Freezing one spin at a time: a lower bound for 1,3,5-triazine in the Hubbard model

The molecule is C₃H₃N₃, with the SMILES c1ncncn1. Its six heavy atoms, numbered in that order, have one π orbital each, and the six bonds are 1–2–3–4–5–6 and 1–6. The Hamiltonian is H = −t Σ hᵢⱼ + Σ εᵢnᵢ + U Σ nᵢ↑nᵢ↓, where hᵢⱼ = Σσ (c†ᵢσ cⱼσ + h.c.) hops along a bond. Here t = 1 and U = 2, so energies are in units of t. The site energy εᵢ is −0.5 on nitrogens 2, 4 and 6, and 0 elsewhere.

We bound E₀, the lowest energy of this finite lattice model with six π electrons, from below using only 6×6 matrices.

Bounds are rounded outwards (lower ones down, upper ones up), unless marked “about”. Gaps and percentages come from the printed numbers.

The Hückel levels are −2.2656, −1.2808 (twice), 0.7808 (twice) and 1.7656, so six free electrons close a shell below a gap of 2.0616. Minimizing the one-body part and the interaction separately gives about −9.65. From above, the best determinant found gives −6.585 and a Lanczos vector of spin 0 over 400 determinants gives E₀ ≤ −6.979, a correlation energy of 0.394.

Every multiplet has a state with three electrons of each spin. Write H = H↑ + H↓, where H↑ has the up spins' one-body terms and half of the interaction. The down electrons don't move in H↑ (a Falicov–Kimball model), so its minimum is found by freezing them on three atoms, raising those by 1, and filling the lowest three levels. H↓ has the same minimum. There are 20 patterns, in 6 symmetry classes, and all were bounded in interval arithmetic in <0.01 s. A bond is cut if just one of its ends holds a frozen electron.

frozen on | equivalent patterns | bonds cut | moving electrons there | energy ≥
{1, 3, 5} | 1 | 6 | 0.72 | −3.8861
{1, 3, 4} | 6 | 4 | 1.07 | −3.5924
{1, 2, 3} | 3 | 2 | 1.18 | −3.5471
{1, 2, 4} | 6 | 4 | 1.24 | −3.3997
{2, 3, 4} | 3 | 2 | 1.30 | −3.3708
{2, 4, 6} | 1 | 6 | 1.20 | −3.3272

With {1, 3, 5} frozen, the filled levels are −1.886 and −1 (twice), and the next is 1.500. No pattern cuts more than its six bonds. Before rounding, the filled levels add up to the table's first energy, so E₀ ≥ 2×(−3.8861) = −7.7722. That closes 70% of the distance from −9.65 to the upper bound and leaves 201% of the correlation energy.

Nothing yet makes the frozen and the moving electrons share one density, as the two spins do at Sᶻ = 0 in any multiplet. Adding Σ wᵢ(nᵢ↑ − nᵢ↓) to H↑ and subtracting it from H↓ leaves H unchanged, and keeps the halves mirror images. A moving electron now pays wᵢ and a frozen one −wᵢ. The table gives mean densities per spin and atom for the pattern above, each rounded on its own, and tuned values of w, with w₁ = 0.

equivalent atoms | frozen | moving | trial state | w
1, 3, 5 | 1 | 0.24 | 0.45 | 0
2, 4, 6 | 0 | 0.76 | 0.55 | 0.14

lowest patterns now | bonds cut | filled levels' sum ≥ | Σw over the pattern | energy ≥
{2, 4, 6} | 6 | −3.1654 | 0.42 | −3.5854
{1, 3, 5} | 6 | −3.5711 | 0 | −3.5711
{1, 3, 4} | 4 | −3.3240 | 0.14 | −3.4640
{1, 2, 4} | 4 | −3.1839 | 0.28 | −3.4639
{2, 3, 4} | 2 | −3.1527 | 0.28 | −3.4327
{1, 2, 3} | 2 | −3.2803 | 0.14 | −3.4203

So E₀ ≥ 2×(−3.5854) = −7.1708, and the gap shrinks by 76%, to 49% of the correlation energy. For other U and electron numbers N the same steps give:

U | N | a lowest pattern at w = 0 | bonds cut | E₀ ≥ | with tuned w | E₀ ≤ (determinant)
−4 | 6 | {2, 4, 6} | 6 | −18.621 | −18.050 | −17.522
0.5 | 6 | {1, 3, 5} | 6 | −9.092 | −8.925 | −8.878
4 | 6 | {1, 3, 5} | 6 | −6.621 | −5.661 | −4.362
8 | 6 | {1, 3, 5} | 6 | −5.370 | −4.124 | −2.982
16 | 6 | {1, 3, 5} | 6 | −4.359 | −2.955 | −2.247
2 | 4 | {1, 4} | 4 | −6.562 | −6.500 | −6.077
2 | 8 | {1, 2, 4, 5} | 4 | −3.562 | −3.500 | −3.077